Beyond T2 with three-electron density matrices: PbH₂ with H1–Pb–H2 at 180°, (6e, 6o)

The model geometry is C2v, with these bond lengths in Å: each Pb–H 1.85. Angle: H1–Pb–H2 90°. From there the angle H1–Pb–H2 is set to 180°. H is the Coulomb Hamiltonian of 6 electrons in the 6 natural orbitals of a ¹A₁ CASSCF/def2-SVP (core potential on Pb) solution, with 9 inner orbitals (4 a₁, 1 a₂, 2 b₁, 2 b₂) kept full. This finite model is defined by its integrals in double precision, and its lower bounds say nothing about the continuum.

Orbitals (C2v labels; main atomic weights):
1 (a₁): σ(Pb–H); Pb 6s 81%, H 1s 13%
2 (b₂): σ(Pb–H); H 1s 53%, Pb 6p 46%
3 (a₁): nonbonding; Pb 6p 54%, H 1s 40%
4 (a₁): σ*(Pb–H); Pb 6p 46%, H 1s 44%
5 (b₂): σ*(Pb–H); Pb 6p 50%, H 1s 47%
6 (b₁): Pb 6pπ

The determinant Φ with occupations |222000⟩ lies at −192.7837 hartree. E is H's lowest singlet eigenvalue, in millihartree (mEh) from there, and −E will be called the correlation energy. How much of the gap that the two-electron conditions leave do the four three-electron conditions close, and which of them matter?

Energy bounds are rounded outwards (lower ones down, upper ones up). The gaps and percentages that follow come from the printed numbers.

⟨H⟩ is linear in the one- and two-electron density matrices (the moments), so its minimum under conditions that every state obeys is a lower bound, here certified in interval arithmetic. The minimizing moments are called the optimum. With annihilators a, occupations n = a†a and their total N, ⟨B†B⟩ ≥ 0 for any linear combination B of monomials aa (D), a†a† (Q) or a†a (G). For aaa (T1) or a†aa (T2), the three-electron terms cancel in ⟨B†B + BB†⟩ ≥ 0. The moments are spin-invariant, and obey the sum rules ⟨X(N − 6)⟩ = ⟨XS_z⟩ = 0 for X = 1 or a†a.

Full CI (56 ¹A₁ functions) gives a state Ψ with the leading weights |222000⟩ 0.577, |220200⟩ 0.353, |211110⟩ 0.042, |121002⟩ 0.0063, |220002⟩ 0.0054, |022002⟩ 0.0047. With such a weight, Φ may lie well above the Hartree–Fock determinant, which would make relative gaps look smaller. Ψ proves E ≤ −90.0167 and is numerically exact, so a lower bound's gap to that is its own slack. With two-electron moments alone:
conditions | E ≥ | gap | gap over −E | seconds
DQG | −99.32 | 9.3033 | 10% | 0.04
DQG+T1 | −92.31 | 2.2933 | 2.5% | 0.07
DQG+T1+T2 | −90.2154 | 0.1987 | 0.22% | 0.2

T1 and T2 each ask only that a sum of two squares be positive. With three-electron moments as further unknowns, each square can be held positive alone: ⟨B†B⟩ ≥ 0 for B of type aaa (D3) and a†a†a† (Q3), which add up to T1, and a†aa (E3) and a†a†a (F3), which add up to T2. The sum rules, now also with X = a†a†aa, tie the 20 electron triples to the 15 pairs. The unknowns grow from 135 to 895, and the new conditions are matrices of these sizes, by spatial symmetry.
operators | a₁ | a₂ | b₁ | b₂
D3, Q3, spin 1/2 | 23 | 12 | 13 | 22
D3, Q3, spin 3/2 | 4 | 6 | 4 | 6
E3, F3, spin 1/2 | 72 | 36 | 40 | 68
E3, F3, spin 3/2 | 27 | 18 | 17 | 28

Each line below adds some of them to DQG+T1+T2. An eigenvalue is the least value of a condition's mean square over B with coefficients of norm 1, and the last column has those below −10⁻⁵ of the conditions left out, at the optimum found. That optimum is uncertified. Its three-electron moments do not enter ⟨H⟩ and need not be unique, so one violated inequality can sometimes be mended at no cost, even where the whole condition cannot.
added | E ≥ | gap over −E | share of the DQG+T1+T2 gap closed | seconds | eigenvalues
D3 and Q3 | −90.1954 | 0.20% | 10% | 0.9 | E3 −0.0019, F3 −0.0019
E3 | −90.0661 | 0.055% | 75% | 1.1 | D3 −0.00002, Q3 −0.00034, F3 −0.00039
F3 | −90.0649 | 0.054% | 76% | 1.2 | D3 −0.00091, Q3 −0.00002, E3 −0.0013
E3 and F3 | −90.0201 | 0.0038% | 98% | 1.4 | –
all four | −90.0193 | 0.0029% | 99% | 1.5 | –

With D3 and Q3, the optimum violates E3, for example on orbitals 1, 2 [σ(Pb–H)], 4, 5 [σ*(Pb–H)] and 6 [Pb 6pπ]. Take B₁ = a†₁↑a₅↑a₄↑ and B₂ = a†₆↓a₆↑a₂↓.
rounded mean of | Ψ | optimum
B₁†B₁ = (1−n₁↑)n₄↑n₅↑ = n₄↑n₅↑ − n₁↑n₄↑n₅↑ | 0.00038 | 0.00055
B₂†B₂ = n₂↓n₆↑(1−n₆↓) | 0.00000 | −0.00011
B₁†B₂ = a†₄↑a†₅↑a₁↑a†₆↓a₆↑a₂↓ = −a†₄↑a†₅↑a†₆↓a₆↑a₂↓a₁↑ | 0.00000 | −0.00051
The last column's −0.00011 for B₂ is already impossible, and the cross term makes it worse. For B = B₁ + B₂, ⟨B†B⟩ = 0.00055 − 0.00011 − 2×0.00051 = −0.00058, against 0.00038 in Ψ. T2 lets this pass, because the optimum's ⟨BB†⟩ is about 0.59, which makes up for it. Imposing this 2×2 block alone gives E ≥ −90.1951, closing 0.2% of the gap of that rung.

With E3, the optimum violates F3, for example on orbitals 1, 2 [σ(Pb–H)], 3 [nonbonding] and 4, 5 [σ*(Pb–H)]. Take B₁ = a†₂↑a†₅↑a₁↓, B₂ = a†₁↑a†₄↑a₃↓ and B₃ = a†₁↑a†₄↑a₁↓.
rounded mean of | Ψ | optimum
B₁†B₁ = n₁↓(1−n₂↑)(1−n₅↑) = n₁↓ − n₁↓n₂↑ − n₁↓n₅↑ + n₁↓n₂↑n₅↑ | 0.015116 | 0.015104
B₂†B₂ = (1−n₁↑)n₃↓(1−n₄↑) | 0.004950 | 0.004942
B₃†B₃ = (1−n₁↑)n₁↓(1−n₄↑) | 0.003304 | 0.003260
B₁†B₂ = a†₁↓a₅↑a₂↑a†₁↑a†₄↑a₃↓ = a†₁↑a†₁↓a†₄↑a₅↑a₃↓a₂↑ | 0.001134 | 0.001096
B₁†B₃ = n₁↓a†₁↑a†₄↑a₅↑a₂↑ | 0.000943 | 0.000964
B₂†B₃ = (1−n₁↑)(1−n₄↑)a†₃↓a₁↓ | −0.003889 | −0.003896
For B = B₁ − 6B₂ − 7B₃, the last column gives ⟨B†B⟩ = 0.015104 + 36×0.004942 + 49×0.003260 − 12×0.001096 − 14×0.000964 − 84×0.003896 = −0.001156, against 0.001726 in Ψ. T2 lets this pass, because the optimum's ⟨BB†⟩ is about 13, which makes up for it. Imposing this 3×3 block alone gives E ≥ −90.0658, closing 0.6% of the gap of that rung.

With F3, the optimum violates E3, for example on orbitals 1, 2 [σ(Pb–H)], 3 [nonbonding], 4, 5 [σ*(Pb–H)] and 6 [Pb 6pπ]. Take B₁ = a†₆↓a₂↓a₂↑, B₂ = a†₄↓a₆↑a₁↓, B₃ = a†₄↓a₆↑a₃↓ and B₄ = a†₆↓a₅↓a₅↑.
rounded mean of | Ψ | optimum
B₁†B₁ = n₂↑n₂↓(1−n₆↓) = n₂↑n₂↓ − n₂↑n₂↓n₆↓ | 0.93002 | 0.92972
B₂†B₂ = n₁↓(1−n₄↓)n₆↑ | 0.00872 | 0.00883
B₃†B₃ = n₃↓(1−n₄↓)n₆↑ | 0.00799 | 0.00798
B₄†B₄ = n₅↑n₅↓(1−n₆↓) | 0.00601 | 0.00603
B₁†B₂ = a†₂↑a†₂↓a₆↓a†₄↓a₆↑a₁↓ = −a†₂↑a†₂↓a†₄↓a₆↓a₆↑a₁↓ | 0.00006 | 0.00009
B₁†B₃ = a†₂↑a†₂↓a₆↓a†₄↓a₆↑a₃↓ = −a†₂↑a†₂↓a†₄↓a₆↓a₆↑a₃↓ | −0.00242 | −0.00268
B₁†B₄ = (1−n₆↓)a†₂↑a†₂↓a₅↓a₅↑ | −0.07212 | −0.07218
B₂†B₃ = (1−n₄↓)n₆↑a†₁↓a₃↓ | −0.00806 | −0.00811
B₂†B₄ = a†₁↓a†₆↑a₄↓a†₆↓a₅↓a₅↑ = −a†₁↓a†₆↑a†₆↓a₅↓a₅↑a₄↓ | −0.00043 | −0.00034
B₃†B₄ = a†₃↓a†₆↑a₄↓a†₆↓a₅↓a₅↑ = −a†₃↓a†₆↑a†₆↓a₅↓a₅↑a₄↓ | 0.00047 | 0.00132
For B = B₁ − 8B₂ − 10B₃ + 12B₄, the last column gives ⟨B†B⟩ = 0.92972 + 64×0.00883 + 100×0.00798 + 144×0.00603 − 16×0.00009 + 20×0.00268 − 24×0.07218 − 160×0.00811 + 192×0.00034 − 240×0.00132 = −0.06812, against 0.14926 in Ψ. T2 lets this pass, because the optimum's ⟨BB†⟩ is about 38, which makes up for it. Imposing this 4×4 block alone gives E ≥ −90.0647, closing 0.4% of the gap of that rung.

The optima can be compared with Ψ. In this selection, n with no arrow counts both spins, and S is an orbital's spin.
rounded mean of | Ψ | all four | DQG+T1+T2 | DQG
n₁ | 1.975 | 1.975 | 1.974 | 1.958
n₂ | 1.943 | 1.943 | 1.942 | 1.932
n₃ | 1.222 | 1.222 | 1.219 | 1.224
n₄ | 0.764 | 0.764 | 0.766 | 0.758
n₅ | 0.055 | 0.055 | 0.056 | 0.053
n₆ | 0.042 | 0.042 | 0.043 | 0.075
a†₄↑a†₄↓a₃↓a₃↑ | −0.458 | −0.458 | −0.457 | −0.420
a†₆↑a†₆↓a₁↓a₁↑ | −0.090 | −0.090 | −0.091 | −0.117
a†₅↑a†₅↓a₂↓a₂↑ | −0.073 | −0.073 | −0.074 | −0.094
S₄·S₅ | −0.023 | −0.023 | −0.023 | −0.025
S₂·S₃ | −0.023 | −0.023 | −0.023 | −0.021

So −90.0193 ≤ E ≤ −90.0167. The three-electron conditions divide the gap by about 0.1987/0.0026 = 76, for 7.5 times the run time.